Closed-form bounds for an acyclic C₁₃H₁₅ radical in the Hubbard model

The molecule is C₁₃H₁₅, with the SMILES [CH2]C=CC(C=CC=C)=C(C=C)C=C. Its 13 carbons, numbered in that order, have one π orbital each, and the 12 bonds are 1–2–…–8, 9–10–11, 12–13, 4–9 and 9–12. The Hamiltonian is H = −t Σ hᵢⱼ + U Σ nᵢ↑nᵢ↓, where hᵢⱼ = Σσ (c†ᵢσ cⱼσ + h.c.) hops along a bond. Here t = 1 and U = 4, so energies are in units of t.

We bracket E₀, the lowest energy of this finite lattice model with 13 π electrons, from the bond graph and its spectrum. Working figures are rounded, while bounds come from interval arithmetic.

Bounds are rounded outwards (lower ones down, upper ones up), and working figures to the nearest. Gaps and percentages come from the printed bounds, and a percentage after “at least” is rounded down.

The graph is bipartite, with the seven atoms 1, 3, 5, 7, 9, 11 and 13 on one sublattice and six on the other, so by Lieb's theorem the ground state has spin 1/2. Its adjacency matrix A has one zero eigenvalue, and the others are ±x, where y = x² solves y⁶ − 12y⁵ + 53y⁴ − 109y³ + 107y² − 45y + 5 = 0. So x = 2.1984, 1.6552, 1.5035, 1 (twice) and 0.4087. Dropping the repulsion gives E₀ ≥ −2Σx ≥ −15.532.

At half filling the repulsion equals 2Σ(nᵢ − 1)². Give each atom all of its repulsion and half of each hop. Its d neighbours act as one orbital with hopping √d/2, so that star's lowest energy is 1 − √(1 + d). With four of degree 1, seven of degree 2 and two of degree 3, E₀ ≥ −4×0.4143 − 7×0.7321 − 2×1.0000 = −8.7819.

Langer and Mattis's bound splits H − 13 by spin, into two copies of Tσ + Σsᵢ(nᵢσ − ½), where Tσ is one spin's hopping and sᵢ = 2nᵢ,−σ − 1 = ±1 is conserved. With s the diagonal matrix of those signs, each is at least −½tr√(A² + 1 − (As + sA)). Changing sign on one sublattice reverses only the last term, so by concavity it can be dropped:
E₀ ≥ 13 − tr√(A² + 1) ≈ 13 − 2(2.4152 + 1.9338 + 1.8057 + 2×1.4142 + 1.0803) − 1 = −8.1268, and the certified bound is E₀ ≥ −8.127.

Counting closed walks avoids the eigenvalues. From tr A² = 24, Jensen's inequality gives E₀ ≥ 13 − 13√(24/13 + 1) ≥ −8.932. The graph has 12 bonds, 13 two-bond paths, 15 three-bond paths and two three-armed stars, so tr A⁴ = 2×12 + 4×13 = 76 and tr A⁶ = 2×12 + 12×13 + 6×15 + 12×2 = 294. The Gauss rule with these moments of y = x² has nodes at the roots of 206y² − 999y + 640, 0.7596 and 4.0899, with weights 8.7586 and 4.2414. It can only overestimate √(y + 1), whose fourth derivative is negative, so E₀ ≥ −8.188, which recovers 92% of the 0.805 that Jensen lost.

For upper bounds, let the two spins fill the negative levels of −A with opposite staggered potentials ±Δ. At Δ = 1.6, with ω = √(x² + Δ²), each eigenvalue ±x contributes −x²/ω to the hopping energy and Δ/ω to the total staggered moment.

x | eigenvalues | ω | x²/ω | Δ/ω
2.1984 | 2 | 2.7190 | 1.7775 | 0.5885
1.6552 | 2 | 2.3021 | 1.1901 | 0.6950
1.5035 | 2 | 2.1956 | 1.0296 | 0.7287
1.0000 | 4 | 1.8868 | 0.5300 | 0.8480
0.4087 | 2 | 1.6514 | 0.1011 | 0.9689
0.0000 | 1 | 1.6000 | 0.0000 | 1.0000

The hopping energy is −10.3166, and the moment per atom is m = 0.79648. Each atom's double occupancy is (1 − mᵢ²)/4, and uneven moments only lower the total, so this spin-density wave's repulsion is at most 13(1 − m²) ≈ 4.7531, and E₀ ≤ −5.563. A self-consistent unrestricted determinant reaches −5.606, with |n↑ − n↓| = 0.88 (1, 8), 0.87 (11, 13), 0.78 (3, 5), 0.77 (6, 10, 12), 0.76 (2, 7) and 0.69 (4, 9) on the atoms in brackets.

A product of singlets puts the two-electron ground state on 2–3, 4–9, 5–6, 7–8, 10–11 and 12–13 (2 − √8 = −0.8284 each), and leaves one electron on atom 1. The other six bonds average to zero, so E₀ ≤ −4.970.

With the unrestricted determinant, −8.127 ≤ E₀ ≤ −5.606, a gap of 45% of that state's binding energy from separate atoms. A matrix-product state of bond dimension 200 reaches −6.998, so at least 55% of that gap is on the upper side. Redoing the closed-form constructions at other U gives:

U | E₀ ≥ | ≤ spin-density wave | ≤ product of singlets | gap to the best of these
0.5 | −14.127 | −13.916 | −10.593 | 1.5%
1 | −12.903 | −12.316 | −9.369 | 4.8%
2 | −10.900 | −9.298 | −7.416 | 17%
8 | −5.168 | −2.940 | −2.832 | 76%
16 | −2.867 | −1.492 | −1.477 | 92%